Boundary terms in a cluster bound for the Kondo–Heisenberg model on the square lattice of staggered dimers at n = 2/3

Spin-½ electrons move on an infinite two-dimensional lattice with sites A and B in each cell. Each site i also has a localized spin ½, labelled i′. Each cell's bonds, with the far end's cell offset in brackets, are of three types:
  α (dimers): A–B, with t = 1, J′ = 1
  β (between dimers): B–A(1,0), B–A(0,1), with t = 0.5, J′ = 0.25
  γ (between dimers): B–A(1,1), with t = 0.5, J′ = 0.25
Each site has four bonds.

  H = Σ_bonds [−t T_ij + J′ S_i′·S_j′] + Σ_sites J_K S_i·S_i′,

with T_ij = Σ_σ (c†_iσ c_jσ + h.c.), n_i = n_i↑ + n_i↓ and S_i the spin at i. Here J_K = 4. There are n = 2/3 electrons per site, or 4/3 per cell, and e is the ground-state energy per site.

Take the cluster A00 B00 A01 A11, with sites numbered 1 to 4 in that order. Sites are named by position, so B10 is site B of cell (1,0). Which equalities between the means of equivalent operators raise its lower bound on e most, starting from equal weights?

Bounds are rounded outwards (lower ones down, upper ones up). Gaps and percentages come from the printed numbers.

Averaging a ground state over the lattice's symmetries keeps its energy and gives equivalent terms equal means. All sites are equivalent. So if a cluster operator h has the same total coefficient, for each type of term, as one cell of H − μ Σ n_i, then 2e − (4/3)μ = ⟨h⟩, which is at least the lowest level λ of h over all sectors of particle number and Sᶻ. Each bound has its own best μ, and a cluster's means refer to a mixture of the lowest states of h with the right density. The cluster has the bonds α 12, β 23, γ 24. Equal weights give
  h = −(T_12 + T_23) − 0.5 T_24 + 2(S_1·S_1′ + S_2·S_2′ + S_3·S_3′ + S_4·S_4′) + S_1′·S_2′ + 0.5 S_2′·S_3′ + 0.25 S_2′·S_4′ − μ[0.5(n_1 + n_2 + n_3 + n_4)],
and e ≥ −2.7795 at μ ≈ −2.53. The largest sector has 346 states. Some of the means that should agree are (uncertified)
  S_1·S_1′ −0.278, S_2·S_2′ −0.214, S_3·S_3′ −0.366, S_4·S_4′ −0.578;
  n_1 0.567, n_2 0.719, n_3 0.590, n_4 0.790.

Upper bounds come from trial states. Uncorrelated sites, filled at random so as to minimize just the on-site terms, have energy −2. A Fermi sea among frozen local spins (hardly any net spin) gives e ≤ −1.4297. Separate strips holding 3/4 of the bonds, in matrix-product states of bond dimension 120, give e ≤ −2.3471. A gap is the distance from a lower bound to −2.3471, relative to the energy −2 + 2.3471 = 0.3471 gained over the uncorrelated sites.

If operators F and G are equivalent in the lattice, a multiple of F − G may be added to h, and the best one forces ⟨F⟩ = ⟨G⟩. We write Y_ij = Σ_σ (c†_iσ c_jσ + h.c.)(n_i,−σ − n_j,−σ)² and S_ij = ½ c†_i σ c_j + h.c. (σ being the Pauli matrices). For the five types of operator whose means disagree most, among simple ones on up to three orbitals, imposing just the most violated relation gives
  T_13 − T_34, with mean 0.610: e ≥ −2.7517;
  S_2·S_2′ − S_4·S_4′, with mean 0.364: e ≥ −2.7520;
  S_3′·S_34 − S_1′·S_13, with mean 0.300: e ≥ −2.7582;
  S_4′·S_34 − S_3′·S_13, with mean 0.280: e ≥ −2.7610;
  n_4 S_2·S_2′ − n_2 S_4·S_4′, with mean 0.225: e ≥ −2.7000.
Each step below makes such trials and keeps the best, reoptimizing all coefficients. An arrow is a translation, and ~ another symmetry.
step | F | G | their sites | ⟨F⟩, ⟨G⟩ before | both after | lower bound | its rise as a share of the starting gap
1 | n_4 S_2·S_2′ | n_2 S_4·S_4′ | A11 B00 ~ B00 A11 | −0.150, −0.375 | −0.036 | −2.7000 | 18%
2 | S_4·S_4′ | S_3·S_3′ | A11 → A01 | −0.161, −0.549 | −0.417 | −2.6796 | 4.7%
3 | T_13 | T_34 | A00 A01 ~ A01 A11 | 0.362, −0.007 | 0.297 | −2.6715 | 1.9%
4 | S_2′·S_24 | S_4′·S_24 | B00 A11 ~ A11 B00 | 0.025, −0.234 | −0.174 | −2.6608 | 2.5%
5 | S_2·S_2′ | S_1·S_1′ | B00 ~ A00 | −0.326, −0.470 | −0.355 | −2.6537 | 1.6%
6 | n_2 | n_1 | B00 ~ A00 | 0.712, 0.616 | 0.664 | −2.6467 | 1.6%
7 | S_1′·S_12 | S_2′·S_12 | A00 B00 ~ B00 A00 | 0.030, −0.073 | −0.020 | −2.6371 | 2.2%
8 | n_3 S_1′·S_3′ | n_4 S_3′·S_4′ | A01 A00 ~ A11 A01 | 0.008, −0.112 | −0.009 | −2.6317 | 1.2%
9 | n_3 S_2·S_2′ | n_2 S_3·S_3′ | A01 B00 ~ B00 A01 | −0.153, −0.222 | −0.199 | −2.6053 | 6.1%
10 | S_1′·S_3′ | S_3′·S_4′ | A00 A01 ~ A01 A11 | −0.078, −0.248 | −0.123 | −2.5999 | 1.2%
11 | Y_34 | Y_13 | A01 A11 ~ A00 A01 | 0.138, 0.002 | 0.073 | −2.5954 | 1.0%
12 | n_3 | n_4 | A01 → A11 | 0.678, 0.637 | 0.689 | −2.5932 | 0.5%
13 | n_3 S_1·S_1′ | n_4 S_3·S_3′ | A01 A00 ~ A11 A01 | −0.265, −0.355 | −0.279 | −2.5899 | 0.8%
14 | n_3 S_4·S_4′ | n_1 S_3·S_3′ | A01 A11 ~ A00 A01 | −0.277, −0.308 | −0.299 | −2.5882 | 0.4%
15 | n_2 S_2′·S_3′ | n_3 S_2′·S_3′ | B00 A01 ~ A01 B00 | 0.010, −0.022 | −0.019 | −2.5867 | 0.3%

At step 9 the largest mismatch, 0.082 between Y_34 and Y_13, would have gained 0.0028, against 0.0264 for the one kept. Steps 1, 3, 4, 7, 8, 9, 10, 11, 13, 14 and 15 bring in operators that h did not contain. Rounded to three decimals, the final certificate, at μ = −2.23, adds to h
  1.303(n_4 S_2·S_2′ − n_2 S_4·S_4′) − 0.723(S_4·S_4′ − S_3·S_3′) + 0.116(T_13 − T_34) + 0.038(S_2′·S_24 − S_4′·S_24) + 1.472(S_2·S_2′ − S_1·S_1′) + 0.718(n_2 − n_1) + 0.488(S_1′·S_12 − S_2′·S_12) + 0.037(n_3 S_1′·S_3′ − n_4 S_3′·S_4′) + 2.082(n_3 S_2·S_2′ − n_2 S_3·S_3′) + 0.1(S_1′·S_3′ − S_3′·S_4′) + 0.102(Y_34 − Y_13) + 0.455(n_3 − n_4) + 0.271(n_3 S_1·S_1′ − n_4 S_3·S_3′) + 0.183(n_3 S_4·S_4′ − n_1 S_3·S_3′) + 0.19(n_2 S_2′·S_3′ − n_3 S_2′·S_3′).
With 0, 1, 2, … electrons the lowest levels are about −0.84, −1.90, −2.200, −2.200, −2.200, −2.199, −2.199, −1.10, 8.07. The proved minimum gives e ≥ [−2.2002 − 2.23 × 4/3]/2 ≥ −2.5868. A separate certificate, not shown, has less rounded coefficients, and its own minimum over all particle numbers gives −2.5867.

Optimizing the weights of H's terms imposes 6 relations and gives −2.6216. Whole families (on any orbitals, primed or not), with d_i = n_i↑ n_i↓, P_ij = c†_i↑ c†_i↓ c_j↓ c_j↑ + h.c. and X_ij = Σ_σ (c†_iσ c_jσ + h.c.) n_i,−σ, add to that:
family | more relations | lower bound | share of that gap closed
+ S_k·S_ij | 5 | −2.5616 | 22%
+ n_k S_i·S_j | 15 | −2.5870 | 13%
+ d_k S_i·S_j | 15 | −2.5950 | 10%
+ X_ij | 5 | −2.6006 | 7.7%
+ T_ij | 1 | −2.6128 | 3.2%
+ S_i·S_j | 7 | −2.6142 | 2.7%
+ n_i d_j | 5 | −2.6144 | 2.6%
+ P_ij | 1 | −2.6169 | 1.7%
+ d_i | 3 | −2.6190 | 0.9%
+ Y_ij | 1 | −2.6200 | 0.6%
+ the families on up to two orbitals together | 25 | −2.5679 | 20%
+ the families on up to three orbitals together | 60 | −2.5352 | 31%
The first eight families' largest mismatches at the optimized weights are S_3′·S_34 0.308 against S_1′·S_13 −0.128; n_4 S_2·S_2′ −0.197 against n_2 S_4·S_4′ −0.235; d_2 S_2′·S_3′ −0.005 against d_3 S_2′·S_3′ −0.021; X_42 0.184 against X_24 0.087; T_13 0.510 against T_34 −0.107; S_1′·S_3′ −0.004 against S_3′·S_4′ −0.065; n_4 d_2 0.012 against n_2 d_4 0.004; P_13 0.032 against P_34 −0.017.
The families n_i n_j and d_i d_j, with two relations in all, gain next to nothing alone and have no row. The last row took 4 s from a warm start, and the 15 chosen relations reach 79% of its gain over their starting point.

The gap 0.1881 of the best bound splits among the terms of H by the difference of their uncertified means:
term | coefficient per site | mean in the bound | in the best trial state | part of the gap
S_i·S_i′ | 4 | −0.406 | −0.473 | −0.268
T_ij on α bonds | −0.5 | 0.500 | 0.439 | 0.031
S_i′·S_j′ on α bonds | 0.5 | −0.351 | −0.125 | 0.113
T_ij on β bonds | −0.5 | 0.713 | 0.185 | 0.264
S_i′·S_j′ on β bonds | 0.25 | 0.014 | 0.002 | −0.003
T_ij on γ bonds | −0.25 | 0.480 | 0.322 | 0.040
S_i′·S_j′ on γ bonds | 0.125 | −0.098 | −0.008 | 0.011

Result: −2.5352 ≤ e ≤ −2.3471, a gap of 54%. The lower bound comes from adding the families on up to three orbitals together, by a separate certificate that is not shown.